Two-electron density-matrix bounds for quartet CoO₂, (13e, 10o)

The model geometry, chosen for the quartet, is C2v, with these bond lengths in Å: each Co–O 1.60. Angle: O1–Co–O2 119°. H is the Coulomb Hamiltonian of 13 electrons in the 10 natural orbitals of a ⁴B₂ CASSCF/def2-SVP solution, with 15 inner orbitals (8 a₁, 2 b₁, 5 b₂) kept full. This finite model is defined by its integrals in double precision, and its lower bounds say nothing about the continuum.

Orbitals (C2v labels; main atomic weights):
1 (a₁): mixed; O 2p 77%, Co 3d 21%
2 (a₂): π(Co–O); Co 3d 56%, O 2p 44%
3 (b₁): π(Co–O); O 2p 83%, Co 3d 16%
4 (b₂): σ(Co–O); Co 3d 58%, O 2p 41%
5 (a₁): nonbonding; O 2p 96%
6 (a₂): π*(Co–O); O 2p 55%, Co 3d 44%
7 (b₁): π*(Co–O); Co 3d 83%, O 2p 16%
8 (a₁): π*(Co–O); Co 3d 73%, O 2p 17%
9 (b₂): σ*(Co–O); O 2p 59%, Co 3d 39%
10 (a₁): on Co; Co 4s 56%, non-valence 34%

The determinant Φ with occupations |2222211100⟩ and unpaired spins up lies at −1530.4501 hartree. E is H's lowest quartet eigenvalue, in millihartree (mEh) from there, and −E will be called the correlation energy. How closely does each positivity condition bound E, and what does it forbid?

Energy bounds are rounded outwards (lower ones down, upper ones up). The gaps and percentages that follow come from the printed numbers, and are rounded down where marked ≥.

⟨H⟩ is linear in the one- and two-electron density matrices (the moments), so its minimum under conditions that every state obeys is a lower bound, here certified in interval arithmetic. The minimizing moments are called the optimum. With annihilators a, occupations n = a†a and their total N, ⟨B†B⟩ ≥ 0 for any linear combination B of monomials aa (D), a†a† (Q) or a†a (G). For aaa (T1) or a†aa (T2), the three-electron terms cancel in ⟨B†B + BB†⟩ ≥ 0. T2′ is ⟨B†B + CC†⟩ ≥ 0, where C is of type a†aa and B adds single annihilators to it. The moments are averaged over the quartet (Ψ's below, too), and obey the sum rules ⟨S²⟩ = 15/4 and ⟨X(N − 13)⟩ = 0 for X = 1 or a†a. So the 13 electrons form 45/2 singlet and 111/2 triplet pairs, and the 7 holes 6 and 15. The 722 distinct moments fill blocks of these sizes.
operators | A₁ | A₂ | B₁ | B₂
D, Q, spin 0 | 19 | 12 | 12 | 12
D, Q, spin 1 | 9 | 12 | 12 | 12
G, spin 0 | 28 | 24 | 24 | 24
G, spin 1 | 28 | 24 | 24 | 24
T1, spin 1/2 | 84 | 82 | 82 | 82
T1, spin 3/2 | 24 | 32 | 32 | 32
T2, spin 1/2 | 256 | 248 | 248 | 248
T2, spin 3/2 | 108 | 114 | 114 | 114

H couples Φ by V = 160 mEh to a function with occupations |2212121110⟩ that lies Δ = 525 above it, so those two alone reach about Δ/2 − √(V² + Δ²/4) = −45. Full CI (2,320 ⁴B₂ functions) gives a state Ψ with the leading weights |2222211100⟩ 0.711, |2212121110⟩ 0.055, |2222011120⟩ 0.035, |2121221110⟩ 0.026, |2220211120⟩ 0.020, |2221211110⟩ 0.019 and occupations 1.966, 1.914, 1.882, 1.824, 1.798, 1.146, 1.053, 1.024, 0.368, 0.026. Another quartet lies only about 36 mEh higher, so an optimum may resemble a mixture of states more than Ψ. Ψ proves E ≤ −274.81 and is numerically exact, so a lower bound's gap to that is its own slack. Among cheaper upper bounds, CISD (191 functions) gives −218, CISDT (848 functions) gives −256.8 and CISDTQ (1,753 functions) gives −272.91, with excitations counted by orbital occupations.

In the ladder, Pauli caps each spin orbital at one electron. An eigenvalue is the least value of a condition's mean square over B with coefficients of norm 1, and the last column has those below −10⁻⁵ of the next two conditions, at each optimum.
conditions | E ≥ | gap | gap over −E | seconds | eigenvalues
D | −12232 | 11957.19 | 4351% | 0.2 | Q −5.1, G −34
D+Pauli | −11867 | 11592.19 | 4218% | 0.2 | Q −1.0, G −11
DQ | −2298 | 2023.19 | 736% | 0.3 | G −2.0, T1 −0.41
DG | −429.8 | 154.99 | 56% | 0.7 | Q −0.28, T1 −0.27
DQG | −335.7 | 60.89 | 22% | 0.4 | T1 −0.043, T2 −0.072
DQG+T1 | −328.4 | 53.59 | 20% | 1 | T2 −0.048, T2′ −0.056
DQG+T2 | −303.5 | 28.69 | 10% | 8.8 | T1 −0.011, T2′ −0.018
DQG+T1+T2 | −303.3 | 28.49 | 10% | 9.0 | T2′ −0.018
DQG+T1+T2′ | −291.48 | 16.67 | 6.1% | 9.2 | –

D alone lets orbital 8 [π*(Co–O)] hold 4.47 electrons, and Pauli closes 3.1% of the D gap.

The D+Pauli optimum violates Q, for example on orbital 2 [π(Co–O)]. For B = a†₂↑a†₂↓, B†B = (1−n₂↑)(1−n₂↓) = 1 − n₂↑ − n₂↓ + n₂↑n₂↓ has the rounded mean 0.000 in Ψ, but −1.000 in that optimum. In all, Q closes 83% of the D+Pauli gap. Imposing this inequality alone gives E ≥ −11853, or 0.1% of the gain from Q.

The DQ optimum violates G, for example on orbitals 6, 7 [π*(Co–O)], 9 [σ*(Co–O)] and 10 [on Co]. Take B₁ = a†₇↑a₆↑ and B₂ = a†₁₀↑a₉↑.
rounded mean of | Ψ | DQ
B₁†B₁ = n₆↑(1−n₇↑) = n₆↑ − n₆↑n₇↑ | 0.203 | −0.007
B₂†B₂ = n₉↑(1−n₁₀↑) = n₉↑ − n₉↑n₁₀↑ | 0.181 | −0.134
B₁†B₂ = a†₆↑a₇↑a†₁₀↑a₉↑ = a†₆↑a†₁₀↑a₉↑a₇↑ | 0.002 | −0.389
The last column's −0.134 for B₂ is already impossible, and the cross term makes it worse. For B = B₁ + B₂, ⟨B†B⟩ = −0.007 − 0.134 − 2×0.389 = −0.919, against 0.388 in Ψ. In all, G closes 97% of the DQ gap. Imposing this 2×2 block alone gives E ≥ −2294, or 0.2% of the gain from G. All of G on these 4 orbitals gives E ≥ −2274, or 1.2% of that gain.

The DG optimum violates Q, for example on orbitals 3 [π(Co–O)] and 7 [π*(Co–O)]. Take B₁ = a†₃↑a†₃↓ and B₂ = a†₇↑a†₇↓.
rounded mean of | Ψ | DG
B₁†B₁ = (1−n₃↑)(1−n₃↓) = 1 − n₃↑ − n₃↓ + n₃↑n₃↓ | 0.000 | −0.036
B₂†B₂ = (1−n₇↑)(1−n₇↓) = 1 − n₇↑ − n₇↓ + n₇↑n₇↓ | 0.001 | −0.050
B₁†B₂ = a₃↓a₃↑a†₇↑a†₇↓ = a†₇↑a†₇↓a₃↓a₃↑ | 0.000 | −0.125
The last column's −0.050 for B₂ is already impossible, and the cross term makes it worse. For B = B₁ + B₂, ⟨B†B⟩ = −0.036 − 0.050 − 2×0.125 = −0.336, against 0.001 in Ψ. In all, Q closes 61% of the DG gap. Imposing this 2×2 block alone gives E ≥ −428.9, or 1.0% of the gain from Q. All of Q on these 2 orbitals gives E ≥ −424.9, or 5.2% of that gain.

The DQG optimum violates T1, for example on orbitals 4 [σ(Co–O)], 5 [nonbonding] and 9 [σ*(Co–O)]. Take B₁ = a₅↑a₄↓a₄↑ and B₂ = a₉↓a₉↑a₅↑ (braces are anticommutators).
rounded mean of | Ψ | DQG
{B₁†, B₁} = n₄↑n₄↓n₅↑ + (1−n₄↑)(1−n₄↓)(1−n₅↑) = 1 − n₄↑ − n₄↓ − n₅↑ + n₄↑n₄↓ + n₄↑n₅↑ + n₄↓n₅↑ | 0.774 | 0.809
{B₂†, B₂} = n₅↑n₉↑n₉↓ + (1−n₅↑)(1−n₉↑)(1−n₉↓) | 0.048 | 0.021
{B₁†, B₂} = [n₅↑ + (1−n₅↑)]a†₄↑a†₄↓a₉↓a₉↑ = a†₄↑a†₄↓a₉↓a₉↑ | −0.133 | −0.171
In the last column the cross term's size exceeds the Cauchy–Schwarz limit √(0.809×0.021) = 0.130. For B = B₁ + 4B₂, ⟨B†B + BB†⟩ = 0.809 + 16×0.021 − 8×0.171 = −0.223, against 0.478 in Ψ. In all, T1 closes 12% of the DQG gap. Imposing this 2×2 block alone gains next to nothing. All of T1 on these 3 orbitals gains next to nothing.

The DQG optimum violates T2, for example on orbitals 6, 7 [π*(Co–O)]. For B = a†₆↓a₇↓a₇↑, {B†, B} = (1−n₆↓)n₇↑n₇↓ + n₆↓(1−n₇↑)(1−n₇↓) = n₆↓ − n₆↓n₇↑ − n₆↓n₇↓ + n₇↑n₇↓ has the mean 0.021 in Ψ, but −0.018 in that optimum. In all, T2 closes 53% of the DQG gap. Imposing this inequality alone gives E ≥ −335.5, or 0.6% of the gain from T2. All of T2 on these 2 orbitals gives E ≥ −335.5, or 0.6% of that gain.

T2 closes 47% of the DQG+T1 gap. Its eigenvalue −0.048 at that optimum belongs to B = 0.38 a†₄↓a₆↓a₄↑ + 0.38 a†₂↓a₆↓a₂↑ + 0.30 a†₇↓a₆↓a₃↑ + 0.30 a†₇↑a₆↑a₃↑ − 0.21 n₂↑a₆↑ + …

T2′ closes 41% of the DQG+T1+T2 gap. Its eigenvalue −0.018 at that optimum belongs to B = 0.76 a₄↑ + 0.17 a†₄↓a₉↓a₉↑ + 0.16 a₉↑ − 0.14 n₅↓a₄↑ − 0.14 n₉↑a₄↑ + …

The optima's moments, here and above, are uncertified. In this selection, n with no arrow counts both spins, and S is an orbital's spin.
rounded mean of | Ψ | DQG+T1+T2′ | DQG+T1 | DQG | DQ
n₁ | 1.966 | 1.969 | 1.966 | 1.967 | 1.723
n₂ | 1.914 | 1.849 | 1.847 | 1.844 | 1.376
n₃ | 1.882 | 1.834 | 1.818 | 1.809 | 1.541
n₄ | 1.824 | 1.806 | 1.808 | 1.815 | 1.387
n₅ | 1.798 | 1.802 | 1.781 | 1.780 | 1.726
n₆ | 1.146 | 0.899 | 0.887 | 0.847 | 0.922
n₇ | 1.053 | 1.029 | 1.038 | 1.003 | 1.176
n₈ | 1.024 | 1.285 | 1.265 | 1.340 | 1.416
n₉ | 0.368 | 0.486 | 0.540 | 0.539 | 0.826
n₁₀ | 0.026 | 0.039 | 0.049 | 0.056 | 0.905
a†₉↑a†₉↓a₅↓a₅↑ | −0.153 | −0.111 | −0.119 | −0.106 | −0.025
a†₉↑a†₉↓a₄↓a₄↑ | −0.133 | −0.129 | −0.169 | −0.171 | −0.181
a†₅↑a†₅↓a₄↓a₄↑ | 0.021 | 0.018 | 0.035 | 0.032 | 0.018
S₇·S₈ | 0.228 | 0.167 | 0.166 | 0.156 | −0.004
S₆·S₈ | 0.208 | 0.151 | 0.169 | 0.144 | 0.075

So −291.48 ≤ E ≤ −274.81. CISD provably holds at least 218/335.7 ≥ 64.9% of the correlation energy by DQG, and 218/291.48 ≥ 74.7% by DQG+T1+T2′.